Linear HeHHe⁴⁺ along a magnetic field of 2.4e8 T

Nuclei of charges 2, 1 and 2 are fixed on the z axis at −0.2, 0 and 0.2, at distances r₁, r₂ and r₃ from the electron. In atomic units the nonrelativistic electron has H = ½(p + A)² − 500 − 2/r₁ − 1/r₂ − 2/r₃, with A = 500(−y, x, 0), so B = 1000, and the lowest Landau level is at 0. In the 3D continuum, enclose E, the lowest level with L_z = −2.

Bounds, including those on constants and percentages, are rounded outwards (lower ones down, upper ones up), as are the least and greatest depths. Gaps and percentages come from the printed numbers.

A share 0.043 of p²/2 holds the united charge's level n = 3 at −(25/18)/0.043, and lowers the Landau level by 1500(1 − √0.957) ≈ 32.604, so E ≥ −65.0.

The Landau level n costs 1000n. Let Vₙ(z) be the attraction's element between levels 0 and n. A unit charge at the origin has V₀ = √500·[(3 − 4ζ² + 4ζ⁴)g + 6ζ − 4ζ³]/8, with ζ = √500·|z| and g = √π exp(ζ²) erfc ζ. That peaks at (3/8)√(500π) ≤ 14.87, where (Vₙ/V₀)² = 1/12, 3/128 and 5/512 for n = 1, 2, 3, and falls as 1/|z| − 0.003/|z|³. On n ≥ 1, a computed matrix norm gives 1/r ≤ 0.53n√B, so the attraction uses at most 5·0.53/√1000 ≤ 0.084 of those levels' cost. Completing the square on them puts E between the lowest levels of the 1D wells V₀ (of all the nuclei) and
  W = V₀ + Y/0.916,  Y = Σ Vₙχₙ over all n ≥ 1.
Freezing z gives χₙ = Vₙ/(1000n), and Schur's test allows the smoothed χₙ = (1000n + ½p_z²)⁻¹Vₙ. The table's Y is summed from unrounded Vₙ.
z | axial attraction | V₀ | V₁ | V₂ | frozen Y | smoothed Y
0 | ∞ | 33.6 | 4.96 | 2.3 | 0.029 | 0.024
0.1 | 36.7 | 30.6 | 2.45 | 0.48 | 0.0061 | 0.0073
0.2 | ∞ | 39.3 | 8.80 | 4.6 | 0.093 | 0.076
0.22 | 109 | 37.0 | 7.44 | 3.5 | 0.064 | 0.057
0.24 | 58.7 | 33.2 | 5.25 | 2.0 | 0.030 | 0.030
0.28 | 32.7 | 26.0 | 2.38 | 0.58 | 0.0059 | 0.0068
0.36 | 18.8 | 17.6 | 0.629 | 0.067 | 4.0e-4 | 4.6e-4
0.6 | 9.17 | 9.05 | 0.0648 | 0.0014 | 4.2e-6 | 4.3e-6
1.8 | 2.81 | 2.80 | 0.00157 | 2.2e-6 | 2.5e-9 | 2.5e-9

The nodes of u″ = −q²u, q² = 2(depth + ε), count the levels below ε. Take ε = −29.3 with the frozen W's greatest depth in each step, and ε = −25.6 with V₀'s least. Start from u′(0) = 0, by symmetry, and carry q and u′/u unrounded.
z | greatest | q | final u′/u | least | q | final u′/u
0 to 0.04 | 33.6 | 2.93 | −0.346 | 31.5 | 3.44 | −0.475
0.04 to 0.1 | 31.7 | 2.19 | −0.649 | 30.2 | 3.03 | −1.06
0.1 to 0.13 | 32.5 | 2.53 | −0.858 | 30.5 | 3.13 | −1.40
0.13 to 0.16 | 35.9 | 3.63 | −1.29 | 32.3 | 3.66 | −1.89
0.16 to 0.19 | 39.3 | 4.47 | −1.97 | 35.7 | 4.49 | −2.65
0.19 to 0.23 | 39.5 | 4.52 | −3.04 | 35.1 | 4.36 | −3.82
0.23 to 0.25 | 35.3 | 3.46 | −3.49 | 31.1 | 3.32 | −4.38
0.25 to 0.28 | 31.3 | 2.00 | −4.03 | 25.9 | 0.775 | −5.06
0.28 to 0.33 | 26.1 | 2.53i | −4.64 | 20 | 3.35i | −6.02
0.33 to 0.41 | 20.1 | 4.29i | −5.02 | 14.5 | 4.71i | −8.00
Beyond 0.41 the depths 14.7 and 0 add a node if u′/u < −5.40 and −7.16. With 0 and 1 nodes in z > 0, −29.3 ≤ E ≤ −25.6.

With fine steps, and χ₁ to χ_N smoothed and used in the trial f(z)(|0⟩ + Σχₙ|n⟩):
N | lower | upper | gap/binding | seconds
0 | −27.608 | −27.582 | 0.094% | 0.6
1 | −27.6065 | −27.6002 | 0.023% | 0.6
3 | −27.6063 | −27.6021 | 0.015% | 0.6
10 | −27.6063 | −27.6024 | 0.014% | 0.6
40 | −27.6063 | −27.6024 | 0.014% | 0.6
Relative gaps use the electron's binding energy at the best upper bound, 27.6024, or about 751 eV. The adiabatic approximation, which keeps V₀ alone, has its level between −27.5832 and −27.5820. So the fine steps account for a gap of at most 0.0044%, and that approximation misses between 0.069% and 0.089% of the binding. The binding energy is overstated 2.4 times by the shared kinetic energy.

The adiabatic state has ⟨V₀⟩ ≈ 31.0 and √⟨z²⟩ ≈ 0.196 (uncertified), and rms distance from the axis √(6/1000) ≈ 0.0775.

At spacing R the nuclei repel with 6/R:
R | E from | to | total from | to
0.05 | −37.308 | −37.294 | 82.692 | 82.706
0.1 | −33.959 | −33.951 | 26.041 | 26.049
0.15 | −30.558 | −30.552 | 9.442 | 9.448
0.2 | −27.607 | −27.602 | 2.393 | 2.398
0.3 | −23.132 | −23.128 | −3.132 | −3.128
0.4 | −20.088 | −20.085 | −5.088 | −5.085
0.8 | −14.957 | −14.953 | −7.457 | −7.453
These points don't bracket a minimum. A lone He⁺ with L_z = −2 has its lowest level between −12.115 and −12.113, below every total here.